Checking a proposed bound for the transverse-field Ising model on an open ladder of three rungs

Each site has a spin ½ with Pauli matrices X, Y, Z, and a string is a product of these. A bound on the lowest eigenvalue E₀ is claimed by adding the numbered lines. Is the proof sound, and is the claim true?
  (a) H = 2Z₁Z₂ + 2Z₁Z₃ + Z₂Z₄ + Z₃Z₄ + Z₃Z₅ + 2Z₄Z₆ + 2Z₅Z₆ − X₁ − 2X₂ − X₃ − X₄ − 2X₅ − X₆
    (1) −X₁ + 2Z₁Z₃ ≥ −√5, as these anticommute
    (2) −2X₂ + 2Z₁Z₂ ≥ −2√2, as these anticommute
    (3) −X₃ + Z₃Z₄ ≥ −√2, as these anticommute
    (4) −X₄ + Z₂Z₄ ≥ −√2, as these anticommute
    (5) −2X₅ + 2Z₅Z₆ ≥ −2√2, as these anticommute
    (6) Z₃Z₅ ≥ −1
    (7) −X₆ + 2Z₄Z₆ ≥ −√5, as these anticommute
    Claim: E₀ ≥ −1 − 6√2 − 2√5
  (b) H = −Z₁Z₂ − Z₁Z₃ − Z₂Z₄ − 2Z₃Z₄ − Z₃Z₅ − Z₄Z₆ − Z₅Z₆ − 5X₁ − 5X₂ − 3X₃ − 3X₄ − 5X₅ − 5X₆
    (1) −Z₁Z₂ ≥ −1
    (2) −5X₂ − Z₂Z₄ ≥ −√26, as these anticommute
    (3) −3X₃ − Z₁Z₃ ≥ −√10, as these anticommute
    (4) −3X₄ − 2Z₃Z₄ ≥ −√13, as these anticommute
    (5) −5X₅ − Z₅Z₆ ≥ −√26, as these anticommute
    (6) −Z₃Z₅ ≥ −1
    (7) −5X₆ − Z₄Z₆ ≥ −√26, as these anticommute
    Claim: E₀ ≥ −2 − √10 − √13 − 3√26
  (c) H = Z₁Z₂ + Z₁Z₃ + Z₂Z₄ + Z₃Z₄ + Z₃Z₅ + Z₄Z₆ + Z₅Z₆ − X₁ − X₂ − X₃ − X₄ − X₅ − X₆
    (1) −X₁ + Z₁Z₂ ≥ −√2, as these anticommute
    (2) −X₂ + Z₂Z₄ ≥ −√2, as these anticommute
    (3) −X₃ + Z₁Z₃ ≥ −√2, as these anticommute
    (4) −X₄ + Z₃Z₄ ≥ −√2, as these anticommute
    (5) −X₅ + Z₃Z₅ ≥ −√2, as these anticommute
    (6) −X₆ + Z₄Z₆ ≥ −√2, as these anticommute
    (7) Z₅Z₆ ≥ −1
    Claim: E₀ ≥ −1 − 6√2

Proved bounds are rounded outwards (lower ones down, upper ones up). Percentages come from the rounded numbers as printed.

(a) Line by line:
(1) (−X₁ + 2Z₁Z₃)² = 5, so the minimum is −√5.
(2) (−2X₂ + 2Z₁Z₂)² = 8, so the minimum is −2√2.
(3) (−X₃ + Z₃Z₄)² = 2, so the minimum is −√2.
(4) (−X₄ + Z₂Z₄)² = 2, so the minimum is −√2.
(5) (−2X₅ + 2Z₅Z₆)² = 8, so the minimum is −2√2.
(6) (Z₃Z₅)² = 1, so the minimum is −1.
(7) (−X₆ + 2Z₄Z₆)² = 5, so the minimum is −√5.
The left sides add up to H. So the proof is sound, and E₀ ≥ −1 − 6√2 − 2√5 ≥ −13.9575.

For an upper bound, take these blocks side by side (unnormalized, with Z = 1 on ↑):
  |↑↑⟩ + 7|↓↑⟩ + |↓↓⟩ on sites 1 and 3, with ⟨X₁⟩ = ⟨X₃⟩ = 14/51, ⟨Z₁⟩ = −49/51, ⟨Z₃⟩ = 49/51, ⟨Z₁Z₃⟩ = −47/51
  3|↑⟩ + |↓⟩ on site 2, with ⟨X₂⟩ = 3/5, ⟨Z₂⟩ = 4/5
  |↑↑⟩ + 7|↓↑⟩ + |↓↓⟩ on sites 4 and 6, with ⟨X₄⟩ = ⟨X₆⟩ = 14/51, ⟨Z₄⟩ = −49/51, ⟨Z₆⟩ = 49/51, ⟨Z₄Z₆⟩ = −47/51
  |↑⟩ + 3|↓⟩ on site 5, with ⟨X₅⟩ = 3/5, ⟨Z₅⟩ = −4/5
A term's mean is the product of its parts' means in the blocks. This gives ⟨H⟩ = 2·(−49/51)·(4/5) + 2·(−47/51) + (4/5)·(−49/51) + (49/51)·(−49/51) + (49/51)·(−4/5) + 2·(−47/51) + 2·(−4/5)·(49/51) − 14/51 − 2·(3/5) − 14/51 − 14/51 − 2·(3/5) − 14/51 ≤ −12.7191.

Hence −13.9575 ≤ E₀ ≤ −12.7191, a gap of 9.7% of the trial energy's depth below the spectrum's mean (at 0). Numerically (uncertified) E₀ ≈ −12.8145, so the lower bound has 92% of the slack.

(b) Line by line:
(1) (−Z₁Z₂)² = 1, so the minimum is −1.
(2) (−5X₂ − Z₂Z₄)² = 26, so the minimum is −√26.
(3) (−3X₃ − Z₁Z₃)² = 10, so the minimum is −√10.
(4) (−3X₄ − 2Z₃Z₄)² = 13, so the minimum is −√13.
(5) (−5X₅ − Z₅Z₆)² = 26, so the minimum is −√26.
(6) (−Z₃Z₅)² = 1, so the minimum is −1.
(7) (−5X₆ − Z₄Z₆)² = 26, so the minimum is −√26.
The left sides add up to H − (−5X₁), not to H. With the missing term bounded by its size, the argument proves only E₀ ≥ −1 − √26 − √10 − √13 − √26 − 1 − √26 − 5 = −7 − √10 − √13 − 3√26 ≥ −29.0649, against the claimed −2 − √10 − √13 − 3√26 ≈ −24.0649.

For an upper bound, take these blocks side by side:
  6|↑↑↑⟩ + 4|↑↑↓⟩ + 4|↑↓↑⟩ + 5|↑↓↓⟩ + 5|↓↑↑⟩ + 4|↓↑↓⟩ + 4|↓↓↑⟩ + 6|↓↓↓⟩ on sites 1, 3 and 4, with ⟨X₁⟩ = 92/93, ⟨Z₁⟩ = ⟨Z₃⟩ = ⟨Z₄⟩ = 0, ⟨X₃⟩ = ⟨X₄⟩ = 88/93, ⟨Z₁Z₃⟩ = 11/93, ⟨Z₃Z₄⟩ = 29/93
  |↑⟩ + |↓⟩ on site 2, with ⟨X₂⟩ = 1, ⟨Z₂⟩ = 0
  |↑↑⟩ + |↑↓⟩ + |↓↑⟩ + |↓↓⟩ on sites 5 and 6, with ⟨X₅⟩ = ⟨X₆⟩ = 1, ⟨Z₅⟩ = ⟨Z₆⟩ = ⟨Z₅Z₆⟩ = 0
This gives ⟨H⟩ = −11/93 − 2·(29/93) − 5·(92/93) − 5 − 3·(88/93) − 3·(88/93) − 5 − 5 = −2452/93 ≤ −26.3655. That is below the claimed bound, so the claim is false.

Hence −29.0649 ≤ E₀ ≤ −26.3655, a gap of 10% of the trial energy's depth below the spectrum's mean (at 0). Numerically E₀ ≈ −26.7042, so the lower bound has 87% of the slack.

(c) Line by line:
(1) (−X₁ + Z₁Z₂)² = 2, so the minimum is −√2.
(2) (−X₂ + Z₂Z₄)² = 2, so the minimum is −√2.
(3) (−X₃ + Z₁Z₃)² = 2, so the minimum is −√2.
(4) (−X₄ + Z₃Z₄)² = 2, so the minimum is −√2.
(5) (−X₅ + Z₃Z₅)² = 2, so the minimum is −√2.
(6) (−X₆ + Z₄Z₆)² = 2, so the minimum is −√2.
(7) (Z₅Z₆)² = 1, so the minimum is −1.
The left sides add up to H. So the proof is sound, and E₀ ≥ −1 − 6√2 ≥ −9.4853.

For an upper bound, take these blocks side by side:
  2|↑↑⟩ + 7|↑↓⟩ + |↓↑⟩ + 2|↓↓⟩ on sites 1 and 2, with ⟨X₁⟩ = ⟨X₂⟩ = 16/29, ⟨Z₁⟩ = 24/29, ⟨Z₂⟩ = −24/29, ⟨Z₁Z₂⟩ = −21/29
  |↑↑⟩ + 6|↓↑⟩ + |↓↓⟩ on sites 3 and 4, with ⟨X₃⟩ = ⟨X₄⟩ = 6/19, ⟨Z₃⟩ = −18/19, ⟨Z₄⟩ = 18/19, ⟨Z₃Z₄⟩ = −17/19
  2|↑↑⟩ + 7|↑↓⟩ + |↓↑⟩ + 2|↓↓⟩ on sites 5 and 6, with ⟨X₅⟩ = ⟨X₆⟩ = 16/29, ⟨Z₅⟩ = 24/29, ⟨Z₆⟩ = −24/29, ⟨Z₅Z₆⟩ = −21/29
This gives ⟨H⟩ = −21/29 + (24/29)·(−18/19) + (−24/29)·(18/19) − 17/19 + (−18/19)·(24/29) + (18/19)·(−24/29) − 21/29 − 16/29 − 16/29 − 6/19 − 6/19 − 16/29 − 16/29 = −4583/551 ≤ −8.3176.

Hence −9.4853 ≤ E₀ ≤ −8.3176, a gap of 14% of the trial energy's depth below the spectrum's mean (at 0). Numerically E₀ ≈ −8.4363, so the lower bound has 90% of the slack.